Interstitial ordering on the fluorite lattice, with V₁, V₂, V₃′ and ε_B

The infinite fluorite lattice has sites (0,0,0) of type A and (1,1,−1), (1,1,1) of type B, repeated with periods (2,2,0), (2,0,2) and (0,2,2), with metric R² = x² + y² + z². Each site has an occupation n = 0 or 1, and H = Σ V nᵢnⱼ, counting each pair once, with couplings labelled by symmetry class. A particle also costs ε_B on type B. The particles model guest atoms in the octahedral (A) and tetrahedral (B) holes of an fcc metal, ignoring any lower symmetry of the host.

class | R² | example | pairs per site
1 | 3 | (0,0,0) to (1,1,1), A–B | 8/3
2 | 4 | (−1,1,1) to (1,1,1), B–B | 2
3′ | 8 | (0,0,0) to (2,2,0), A–A | 2

Bound the least energy per site E₀ at each filling θ from 0 to 1/2, for (V₁, V₂, V₃′, ε_B) = (10, 4, 1, 8) and (5, 2, 1, 3).

With spatial averages θ = ⟨n⟩ and P = ⟨nᵢnⱼ⟩, the energy per site is E = (8/3)V₁P₁ + 2V₂P₂ + 2V₃′P₃′ + (2/3)ε_B θ_B. An inequality that holds in every state of a small cluster can be averaged over all the cluster's symmetry images. That makes it a linear constraint on these moments in any configuration, periodic or not. Below, a, b, c, … are the values on a cluster's sites, in order, and brackets give the classes of their pairs. Coexisting domains of two structures attain the chord between their points (θ, E). Kanamori's method proves a chord to be E₀ by writing E minus the chord as a sum of nonnegative terms. Overall θ = (θ_A + 2θ_B)/3.

For (10, 4, 1, 8), E = (16/3)θ_B + (80/3)P₁ + 8P₂ + 2P₃′. A search of periodic cells suggests these structures, with moments (θ_A, θ_B, P₁, P₂, P₃′):
I: the empty lattice; (0, 0, 0, 0, 0); θ = 0, E = 0
II: particles only at (0,0,0), with periods (4,0,0), (0,4,0), (0,0,4) (12-site cell); (1/4, 0, 0, 0, 0); θ = 1/12, E = 0
III: particles only where y ≡ 0 mod 4 (6-site cell); (1/2, 0, 0, 0, 1/6); θ = 1/6, E = 1/3
IV: particles only at (0,0,0), (2,2,0), (2,0,2), with periods (4,0,0), (0,4,0), (0,0,4) (12-site cell); (3/4, 0, 0, 0, 1/2); θ = 1/4, E = 1
V: particles on type A and vacancies on type B; (1, 0, 0, 0, 1); θ = 1/3, E = 2
VI: vacancies on type A and particles on type B; (0, 1, 0, 1, 0); θ = 2/3, E = 40/3

Chord I–II is exact, as E = (16/3)θ_B + (80/3)P₁ + 8P₂ + 2P₃′ ≥ 0.
On the regular tetrahedron a (0,0,0), b (2,2,0), c (2,0,2), d (0,2,2) [types AAAA; all pairs in class 3′], the integer N = a+b+c+d has ⟨N⟩ = 4θ_A and ⟨N²⟩ = 4θ_A + 12P₃′, so (N−1)(N−2) ≥ 0 gives L₁ = 1 − 4θ_A + 6P₃′ ≥ 0.
Chord II–III is exact, as E − (4θ − 1/3) = (1/3)L₁ + (8/3)θ_B + (80/3)P₁ + 8P₂ ≥ 0.
On the sites of L₁, N = a+b+c+d has ⟨N⟩ = 4θ_A and ⟨N²⟩ = 4θ_A + 12P₃′, so (N−2)(N−3) ≥ 0 gives L₂ = 3 − 8θ_A + 6P₃′ ≥ 0.
Chord III–IV is exact, as E − (8θ − 1) = (1/3)L₂ + (80/3)P₁ + 8P₂ ≥ 0.
On the rhombus a (1,1,−1), b (0,0,0), c (2,2,0), d (1,1,1) [types BAAB; ab, ac, bd, cd in class 1; ad in 2; bc in 3′], N = a+b+c+d has ⟨N⟩ = 2θ_A + 2θ_B and ⟨N²⟩ = 2θ_A + 2θ_B + 8P₁ + 2P₂ + 2P₃′, so (N−1)(N−2) ≥ 0 gives L₃ = 1 − 2θ_A − 2θ_B + 4P₁ + P₂ + P₃′ ≥ 0.
Chord IV–V is exact, as E − (12θ − 2) = 2L₃ + (4/3)θ_B + (56/3)P₁ + 6P₂ ≥ 0.
On (−1,1,1), (1,1,1) [types BB; in class 2], L₄ = ⟨a(1−b)⟩ = θ_B − P₂ ≥ 0.
On (0,0,0), (−1,1,1), (1,1,1) [types ABB; ab, ac in 1; bc in 2], (a+b+c−1)(a+b+c−2) ≥ 0 gives L₅ = 1 − θ_A − 2θ_B + 2P₁ + P₂ ≥ 0.
Chord V–VI is exact, as E − (34θ − 28/3) = 2L₃ + (4/3)L₄ + (22/3)L₅ + 4P₁ ≥ 0.

So at chemical potential μ the ground state has θ = 1/12 for 0 < μ < 4, θ = 1/6 for 4 < μ < 8, θ = 1/4 for 8 < μ < 12 and θ = 1/3 for 12 < μ < 34. A linear program at fixed θ also bounds E₀, starting from the range that the one-site moments leave each term alone (Fréchet's inequalities). The table gives its bound at the θ of II, III, IV and V as larger clusters are admitted, and the worst gap there, relative to the 104/27 by which V beats a random arrangement with the same θ, which has E = 158/27.

θ | 1/12 | 1/6 | 1/4 | 1/3 | gap
each term alone (Fréchet) | 0 | 0 | 2/3 | 4/3 | 17%
plus L on ≤ 3 sites | 0 | 0 | 2/3 | 4/3 | 17%
plus L on ≤ 4 sites | 0 | 1/3 | 1 | 2 | 0

For (5, 2, 1, 3), E = 2θ_B + (40/3)P₁ + 4P₂ + 2P₃′. The candidates are:
I: θ = 0, E = 0
II: θ = 1/12, E = 0
VII: particles only at (1,3,−3), (2,0,−2), (3,3,−1), (0,0,0), (0,4,0), (2,6,0), (1,−3,1), (3,−1,1), (4,2,2), (3,5,3), (1,7,3), (2,−2,4), (0,0,4), (0,4,4), (3,1,5), (2,4,6), (1,1,7), with periods (8,0,0), (4,8,0), (4,0,8) (96-site cell); (9/32, 1/8, 0, 0, 1/24); θ = 17/96, E = 1/3
VIII: particles only at (1,1,−3), (2,4,−2), (1,−3,−1), (3,1,−1), (0,0,0), (−2,2,0), (1,3,1), (−1,5,1), (3,5,1), (1,7,1), (2,0,2), (4,2,2), (1,−3,3), (−1,1,3), (0,4,4), (2,6,4), (3,−1,5), (1,1,5), (3,3,5), (0,−2,6), with periods (8,0,0), (4,8,0), (4,0,8) (96-site cell); (1/4, 3/16, 0, 0, 1/24); θ = 5/24, E = 11/24
IX: particles only where x + y + z ≡ 3 mod 4 (3-site cell); (0, 1/2, 0, 0, 0); θ = 1/3, E = 1
VI: θ = 2/3, E = 6

Chord I–II is exact, as E = 2θ_B + (40/3)P₁ + 4P₂ + 2P₃′ ≥ 0.
On the centred tetrahedron a (0,0,0), b (2,2,0), c (1,1,1), d (2,0,2), e (0,2,2) [types AABAA; ac, bc, cd, ce in 1; ab, ad, ae, bd, be, de in 3′], N = a+b+c+d+e has ⟨N⟩ = 4θ_A + θ_B and ⟨N²⟩ = 4θ_A + θ_B + 8P₁ + 12P₃′, so (N−1)(N−2) ≥ 0 gives L₆ = 1 − 4θ_A − θ_B + 4P₁ + 6P₃′ ≥ 0.
On a (0,−2,−2), b (2,0,−2), c (0,2,−2), d (1,−1,−1), e (3,−1,−1), f (1,1,−1), g (3,1,−1), k (2,−2,0), l (0,0,0), m (4,0,0), o (2,2,0), p (1,−1,1), r (3,−1,1), s (1,1,1), t (3,1,1), u (0,−2,2), v (2,0,2), w (0,2,2) [types AAABBBBAAAABBBBAAA], add these lines, whose means follow the arrows:
  −2(a + c + u + w) − 4(b + k + o + v) − 8l → −32θ_A
  −3(d + f + p + s) → −12θ_B
  4(dl + fl + lp + ls) + 3(bd + bf + dk + fo + kp + os + pv + sv) + 2(ad + cf + pu + sw) + be + bg + ek + em + gm + go + kr + mr + mt + ot + rv + tv → 60P₁
  3(df + dp + fs + ps) + 2(de + fg + pr + st) + eg + er + gt + rt → 24P₂
  5(bl + kl + lo + lv) + 3(bk + bo + kv + ov) + 2(ab + ak + al + bc + cl + co + ku + lu + lw + ow + uv + vw) + bm + km + mo + mv → 60P₃′
  ae + af + ap + cd + cg + cs + du + fw + pw + ru + su + tw − (br + bt + dm + eo + ev + fm + gk + gv + kt + mp + ms + or) → 0, in a further class 4, with R² = 11
Over 2¹⁸ states the least sum is −8, so L₇ = 2 − 8θ_A − 3θ_B + 15P₁ + 6P₂ + 15P₃′ ≥ 0.
Chord II–VII is exact, as E − ((32/9)θ − 8/27) = (4/27)L₆ + (2/27)L₇ + (314/27)P₁ + (32/9)P₂ ≥ 0.
On a (3,−1,−1), b (1,1,−1), c (0,0,0), d (2,2,0), e (1,−1,1), f (1,1,1), g (3,1,1), k (2,0,2) [types BBAABBBA], add:
  −(c + d + k) → −3θ_A
  2a − (b + e + f + g) → −2θ_B
  bc + bd + ce + cf + df + dg + ek + fk + gk → 9P₁
  bf + ef + fg → 3P₂
  cd + ck + dk → 3P₃′
  be + bg + eg − (ab + ae + ag) → 0, in a further class 3, with R² = 8
  bk + cg + de − (ac + ad + ak) → 0, in class 4
Over 2⁸ states the least sum is −1, so L₈ = 1 − 3θ_A − 2θ_B + 9P₁ + 3P₂ + 3P₃′ ≥ 0.
Chord VII–VIII is not proved: E − (4θ − 8/21) = (2/21)L₇ + (4/21)L₈ + (214/21)P₁ + (20/7)P₂ ≥ 0 falls 1/168 short, at moments (2/7, 1/7, 0, 0, 1/21) for which no structure was found.
On a cluster of 18 sites, optimized weights (not listed), checked on all 2¹⁸ states, give L₉ = 12 − 39θ_A − 24θ_B + 97P₁ + 45P₂ + 63P₃′ ≥ 0.
Chord VIII–IX is not proved: E − ((13/3)θ − 19/42) = (1/63)L₇ + (25/126)L₈ + (1/54)L₉ + (1798/189)P₁ + (52/21)P₂ ≥ 0 falls 1/126 short, at moments (3/14, 3/14, 0, 0, 1/42) for which no structure was found.
Chord IX–VI is exact, as E − (15θ − 4) = L₃ + 3L₅ + (10/3)P₁ + P₃′ ≥ 0.
So θ = 1/12 for 0 < μ < 32/9. This leaves out the structures next to an unproved chord.

The searches whose results were kept took 3 s.